Four pairs in 8 uncorrelated levels, with constant pairing

A grain has 8 twofold levels at ε₁, …, ε₈ = 0, 0.7, 3.1, 4, 4.1, 4.1, 6.7, 7. With b_i† creating a pair in level i and n_i = b_i†b_i = 0 or 1, H = Σ 2ε_i n_i − Σ G_ij b_i†b_j, where G_ij = 0.8 for all i and j. Bound the lowest energy E of 8 electrons that are all paired (70 states).

Bounds are rounded outwards (lower ones down, upper ones up). Gaps come from the printed numbers.

The best single filling of four levels gives E ≤ 15.6 − 3.2 = 12.4. Second-order perturbation theory lowers that by 0.8²/0.2 + 0.8²/0.2 + 0.8²/2 + 0.8²/2 + … (16 terms) ≈ 7.978, to 4.422, which the bounds below show to be under E. ⟨H⟩ is linear in the positive matrix P_ij = ⟨b_i†b_j⟩ of trace 4, and a single pair's energies are ≥ −2.26, 0.81, 4.70, 6.96, …, so E ≥ 4·(−2.26) = −9.04. Yang's cap of 4·5/8 = 5/2 on P's eigenvalues gives E ≥ (5/2)·(−2.26) + (3/2)·0.81 ≥ −4.44.

Projected BCS gives E ≤ 7.321 and diagonalization gives E ≤ 7.299, a gain of 5.101 on the single filling, and gaps are shares of that. Minimizing ⟨H⟩ under more and more conditions that every state obeys (⪰ 0 marks a Gram matrix) gives lower bounds:
(1) P ⪰ 0, ⟨n_i⟩ ≤ 1 and Σ⟨n_i⟩ = 4 (36 moments, 20 ms): E ≥ −4.938, gap 240%. This optimum has |P(1,2)| = 1.00, above √((1 − ⟨n₁⟩)(1 − ⟨n₂⟩)) = √((1 − 1.00)(1 − 1.00)), which (2) forbids.
(2) Holes, ⟨b_i b_j†⟩ ⪰ 0 (36 moments, 20 ms): E ≥ 3.571, gap 73%.
(3) Positive density matrices for all 28 sets of two levels (64 moments, 80 ms): E ≥ 3.571, no gain to these digits.
(4) ⟨n_i n_j⟩ ⪰ 0 and Σ_j ⟨n_i n_j⟩ = 4⟨n_i⟩ (64 moments, 80 ms): E ≥ 7.198, gap 2.0%.
(5) The 16 matrices ⟨m b_i†b_j + (1 − m) b_j b_i†⟩ ⪰ 0, with m = n_k or 1 − n_k and i, j ≠ k (64 moments, 0.1 s): E ≥ 7.198, no gain to these digits.
(6) Both halves of (5) separately, with Σ_(k≠i,j) ⟨n_k b_i†b_j⟩ = 3 P_ij for i ≠ j (232 moments, 0.2 s): E ≥ 7.207, gap 1.8%.
At (5), dropping (2) gives 7.126, (3) gives 4.567 and (4) gives 6.243.

Some of the moments at some of these optima (uncertified), beside the trial states':
optimum | (1) | (2) | (4) | projected BCS | diagonalization
⟨n₁⟩ | 1.00 | 0.75 | 0.92 | 0.92 | 0.92
⟨n₂⟩ | 1.00 | 0.65 | 0.89 | 0.89 | 0.89
⟨n₃⟩ | 0.69 | 0.50 | 0.68 | 0.66 | 0.67
⟨n₄⟩ | 0.38 | 0.50 | 0.45 | 0.45 | 0.45
⟨n₅⟩ | 0.36 | 0.50 | 0.42 | 0.43 | 0.43
⟨n₆⟩ | 0.36 | 0.50 | 0.42 | 0.43 | 0.43
⟨n₇⟩ | 0.12 | 0.32 | 0.11 | 0.12 | 0.11
⟨n₈⟩ | 0.11 | 0.28 | 0.10 | 0.10 | 0.10
P(4,1) | 0.61 | 0.35 | 0.15 | 0.17 | 0.16
P(4,3) | 0.51 | 0.50 | 0.28 | 0.29 | 0.29
P(4,5) | 0.37 | 0.50 | 0.33 | 0.31 | 0.31
P(4,6) | 0.37 | 0.50 | 0.33 | 0.31 | 0.31
P(4,8) | 0.20 | 0.37 | 0.16 | 0.18 | 0.17
P's top eigenvalue | 4.00 | 3.28 | 1.91 | 1.90 | 1.90

In all, E is 7.207 to 7.299, with the lower bound from step (6), whose own certificate isn't printed. Other sectors are bounded by separate runs of step (6) and of the trial states. A single electron added to level 5 blocks it and brings ε = 4.1, for an energy of 13.516 to 13.582, while 4 pairs have 7.207 to 7.299 and 5 have 15.032 to 15.119. The first minus the mean of the other two, an odd–even difference, is 2.307 to 2.463, so an unpaired electron in this level costs energy.